A Delsarte–Yudin test of an eigenspace embedding of the folded 6-cube as a ground state of 1/(r² + 2) on S¹⁴

N = 32 classical particles lie on the unit sphere in ℝ¹⁵, and r is the chord between two. The energy E sums 1/(r² + 2) over all 496 pairs, and E₀ is its minimum. The candidate is the vertices of the folded 6-cube, which is distance-regular with intersection array {6, 5, 4; 1, 2, 6}, projected on the eigenspace −2 of its adjacency matrix and normalized.

Bounds are rounded outwards (lower ones down, upper ones up). Unlike other decimals, differences from a bound (also as percentages) use its printed value.

A vertex has 6, 15, 10 others at graph distances 1, 2, 3. The eigenvalue equation for the inner products t_i at distance i reads 6t₁ = −2, 1 + 5t₂ = −2t₁, 2t₁ + 4t₃ = −2t₂, so they are −1/3, −1/15, 1/5. Their squares sum to 32/15 over all vertices, which confirms the dimension 32/(32/15) = 15.

With t = x·y = 1 − r²/2, a pair has f(t) = 1/(4 − 2t). The zonal polynomials of S¹⁴ are P₁ = t, P₂ = (15t² − 1)/14, P₃ = (17t³ − 3t)/14, P₄ = (323t⁴ − 102t² + 3)/224, P₅ = (399t⁵ − 190t³ + 15t)/224, … Decimals are calculated from unrounded values, and then rounded.
t | partners n | f | P₂ | P₃ | P₄ | P₅
−1/3 | 6 | 3/14 | 1/21 | 5/189 | −11/567 | 1/567
−1/15 | 15 | 15/62 | −1/15 | 47/3375 | 577/50625 | −1067/253125
1/5 | 10 | 5/18 | −1/35 | −29/875 | −11/4375 | 157/21875
So E/N = ½ Σ n f = 30047/7812. The candidate's structure factors S_k = 1 + Σ n P_k are S₁ = 0, S₂ = 0, S₃ = 544/525, S₄ = 4864/4725, S₅ = 13376/13125, so it's a 2-design. Any configuration's S_k are sums of squares, and for h = Σ c_k P_k,
2E/N = 32c₀ − h(1) + Σ n (f − h) + Σ_(k≥1) c_k S_k.
A bound needs h ≤ f and c₁, c₂, … ≥ 0.

Interpolating f at its own −1/3, −1/3, −1/15, −1/15, 1/5, 1/5 gives Newton coefficients 3/14, 9/98, 135/3038, 2025/94178, 1125/94178, 625/94178, and h = 0.2543536 + 0.1308394 P₁ + 0.06302205 P₂ + 0.02842275 P₃ + (24000/2172821) P₄ + (10000/2684073) P₅. It proves E₀/N ≥ 3.82395, and misses the candidate by (c₃S₃ + c₄S₄ + c₅S₅)/2 ≈ 0.0223.

In an ideal 3-design, the 31 partners would have Σt = −1, Σt² = 17/15, Σt³ = −1. Gauss quadrature puts them at the roots of 120t² + 105t − 1, that is at −0.8844, 0.0094, with weights 1.45, 29.55. Let h touch f nearby. The divided differences of f at −4/5, −4/5, 0, 0 are
order 0: 5/28, 5/28, 1/4, 1/4
order 1: 25/392, 5/56, 1/8
order 2: 25/784, 5/112
order 3: 25/1568
Newton's products expand as
t + 4/5 = 4/5 + P₁
(t + 4/5)² = 53/75 + (8/5) P₁ + (14/15) P₂
(t + 4/5)²t = 8/75 + (347/425) P₁ + (112/75) P₂ + (14/17) P₃
So h = 199/784 + (3407/26656) P₁ + (3/56) P₂ + (25/1904) P₃. The slack f − h = (25/1568)(t + 4/5)²t²/(2 − t) is nonnegative on [−1, 1). Hence E₀/N ≥ (32c₀ − h(1))/2 = (32 × 199/784 − 703/1568)/2, and
3.83705 ≤ E₀/N ≤ 3.84627.

These bounds differ by 0.00922, which is 9.6% of the 0.0964 saved over random positions. Of the slack, 5.4% comes from t = −1/3, 1.5% from t = −1/15, 19.2% from t = 1/5 and 73.9% from S₃. The candidate is not a ground state: numerical descent reaches a verified E/N ≤ 3.83751, which is below the candidate's E/N by 0.00875, or 95% of the gap. So 3.83705 ≤ E₀/N ≤ 3.83751.

Lower degrees give 3.813 (degree 1, contacts at −0.032) and 3.836 (degree 2, contacts at −1, 0.004).